A moment bootstrap for the Hubbard model on the square bilayer at n = 5/8

Spin-½ electrons move on an infinite two-dimensional lattice with sites A and B in each cell. Each cell's bonds, with the far end's cell offset in brackets, are of two types:
  α: A–A(1,0), B–B(1,0), A–A(0,1), B–B(0,1), with t = 1
  β (between the layers): A–B, with t = 2
Each site has five bonds.

  H = −Σ_bonds t T_ij + Σ_sites U d_i,

with T_ij = Σ_σ (c†_iσ c_jσ + h.c.), n_i = n_i↑ + n_i↓ and d_i = n_i↑ n_i↓. Here U = 8. There are n = 5/8 electrons per site, or 5/4 per cell, and e is the ground-state energy per site. Which families of operators raise the lower bound on e most?

Bounds on e are rounded outwards (lower ones down, upper ones up). Gaps and percentages come from the rounded bounds.

For any operators O_a, the matrix ⟨O_a† O_b⟩ is positive semidefinite. The expectation values (moments) of a ground state averaged over the symmetries of H obey this. So the least energy of all symmetric moments that do, and that have the given density, is a lower bound, which a sum of squares certifies. Sites are named by position, so B10 is site B of cell (1,0). The equation of motion
  [c↑(A11), H] = −[c↑(A01) + c↑(A10) + c↑(A12) + c↑(A21)] + 8 n↓(A11) c↑(A11) − 2 c↑(B11)
suggests which O to try.

Positive density matrices on single bonds, kept throughout, give e ≥ −3.3312. At that optimum the amplitudes g = ⟨c†_i↑ c_j↑⟩ around a site have Σg² = 5 × 0.306² ≈ 0.468, above Pauli's limit ⟨n↑⟩(1 − ⟨n↑⟩) = 0.313 × 0.687 ≈ 0.215. Operators are taken from windows: those of radius 0 to 2, counted in bonds, around the sites A00 B00 hold 2, 10 and 26 sites. Taking as O every c_i and c†_i in the largest window gives −2.1047. That optimum has Σg² = 4 × 0.156² + 0.218² ≈ 0.145. The site is empty, spin up, spin down or doubly occupied with probabilities 0.3769, 0.3106, 0.3106 and 0.0019, for which Cauchy–Schwarz allows 0.3106(√0.3769 + √0.0019)² ≈ 0.134, so no state has these moments. Adding b_iσ = (2n_i,−σ − 1)c_iσ gives −1.8200. With windows of radius 0, 1 and 2 this bound is −3.3312, −1.9555 and −1.8200.

Upper bounds come from trial states. Uncorrelated sites, filled at random so as to minimize just the on-site terms, have energy 0. A Hartree–Fock state in a doubled cell (local spins up to 0.22, hardly any net spin) gives e ≤ −1.3195. Separate strips holding 4/5 of the bonds, in matrix-product states of bond dimension 120, give e ≤ −1.4433. A gap is the distance from a lower bound to −1.4433, relative to the energy 1.4433 gained over the uncorrelated sites.

Each round now tries every remaining family and keeps the best. One-site operators fill the window of radius 2, and the others that of radius 1, which has 13 bonds. Here a pair i, j is a bond; a triple i, j, k is any three connected sites; l is two bonds from i; ñ_i = n_i − 1; S is the spin. Adjoints and all spin components are included. The 4-site ρ is the density matrix of the sites A00 B00 A01 B01. A ground state also has ⟨[H, O]⟩ = 0, which is tried for number-conserving O of low degree whose equation needs no new moments. Trials above a size limit were skipped. Each entry is the rise of the rounded lower bound, in percent of the distance 0.3767 from −1.8200 to the upper bound, and 0 stands for anything under 0.05.
family | new moments at first | round 1 | round 2 | round 3 | round 4 | round 5 | round 6
{n_i, n_i², S_i, c†_i c_j} | 147 | 0 | 0 | 0.1 | 0.1 | 0.2 | 0
{c_i c_i, c_i c_j} | 53 | 0 | 0 | 0 | 0 | 0.1 | 0
ñ_i c_j | 97 | 6.8 | 2.2 | 0.9 | kept | kept | kept
S_i c_j | 118 | 17.1 | kept | kept | kept | kept | kept
c†_i c_j c_j | 97 | 2.2 | 0.5 | 0.2 | 0.5 | kept | kept
S_i S_j | 27 | 0 | 0 | 0 | 0 | 0 | 0
ñ_i ñ_j | 13 | 0 | 0 | 0 | 0 | 0 | 0
ñ_i ñ_j c_k | 738 | 0 | 0 | 0 | 0.1 | not tried | not tried
S_i c_l | 205 | 1.6 | 3.6 | kept | kept | kept | kept
4-site ρ | 275 | 2.1 | 1.4 | 0.6 | 0.5 | 0.8 | kept
⟨[H, O]⟩ = 0 | 0 | no equations | no equations | no equations | no equations | 0.2 | 0.2
Once S_i c_j is in, the gain from S_i c_l grows from 1.6% to 3.6%. Most of what ñ_i c_j offered in round 1 is also supplied by S_i c_j. Most of what c†_i c_j c_j offered in round 1 is also supplied by S_i c_j.

In the ladder each row adds to those above it. The last columns are some uncertified means at one optimum. Sums and limits use their unrounded values.
added | moments | largest matrix | seconds for this solve alone | lower bound | gap | d_i | T_ij on α | T_ij on β | S_i·S_j on α | S_i·S_j on β | Σg² | its Cauchy–Schwarz limit
bonds only | 18 | 4 | <0.1 | −3.3312 | 131% | 0.043 | 1.224 | 1.224 | −0.123 | −0.123 | 0.468 | 0.196
c_i | 33 | 26 | <0.1 | −2.1047 | 46% | 0.002 | 0.623 | 0.873 | −0.077 | −0.185 | 0.145 | 0.134
b_i | 63 | 52 | <0.1 | −1.8200 | 26% | 0.014 | 0.482 | 0.967 | −0.267 | −0.169 | 0.117 | 0.164
S_i c_j | 181 | 78 | 0.3 | −1.7554 | 22% | 0.024 | 0.505 | 0.938 | −0.036 | −0.142 | 0.119 | 0.178
S_i c_l | 436 | 118 | 1 | −1.7419 | 21% | 0.025 | 0.509 | 0.923 | −0.042 | −0.130 | 0.118 | 0.180
ñ_i c_j | 610 | 144 | 2 | −1.7384 | 20% | 0.026 | 0.509 | 0.924 | −0.042 | −0.131 | 0.118 | 0.180
c†_i c_j c_j | 813 | 170 | 3 | −1.7367 | 20% | 0.026 | 0.510 | 0.921 | −0.042 | −0.130 | 0.118 | 0.180
4-site ρ | 1025 | 170 | 5 | −1.7338 | 20% | 0.026 | 0.511 | 0.917 | −0.037 | −0.128 | 0.118 | 0.181
⟨[H, O]⟩ = 0 | 1025 | 170 | 4 | −1.7329 | 20% | 0.027 | 0.515 | 0.923 | −0.036 | −0.128 | 0.120 | 0.183
all the others at once | 2271 | 254 | 26 | −1.7316 | 20% | 0.028 | 0.516 | 0.921 | −0.036 | −0.127 | 0.119 | 0.183
A spin with five neighbours has Σ_j S_i·S_j ≥ −1.75. In the row 'b_i', a site holds a spin with probability 0.597, which allows −1.045, yet the sum is −1.237. The later rows respect this to 0.01.

From the bound −1.7329 after round 6, leaving out c_i costs 0.1924; b_i costs 0.0632; S_i c_j costs 0.0285; S_i c_l costs 0.0066; ñ_i c_j costs 0.0045; c†_i c_j c_j costs 0.0037; 4-site ρ costs 0.0032; ⟨[H, O]⟩ = 0 costs 0.0009.

The gap 0.2883 of the best bound splits among the terms of H by the difference of their uncertified means:
term | coefficient per site | mean in the bound | in the best trial state | part of the gap
d_i | 8 | 0.0276 | 0.0314 | 0.030
T_ij on α bonds | −2 | 0.5157 | 0.3016 | 0.428
T_ij on β bonds | −1 | 0.9210 | 1.0912 | −0.170

Result: −1.7316 ≤ e ≤ −1.4433, a gap of 20%. The best mean-field energy found, −1.3195, is too high by 0.1238 to 0.4121.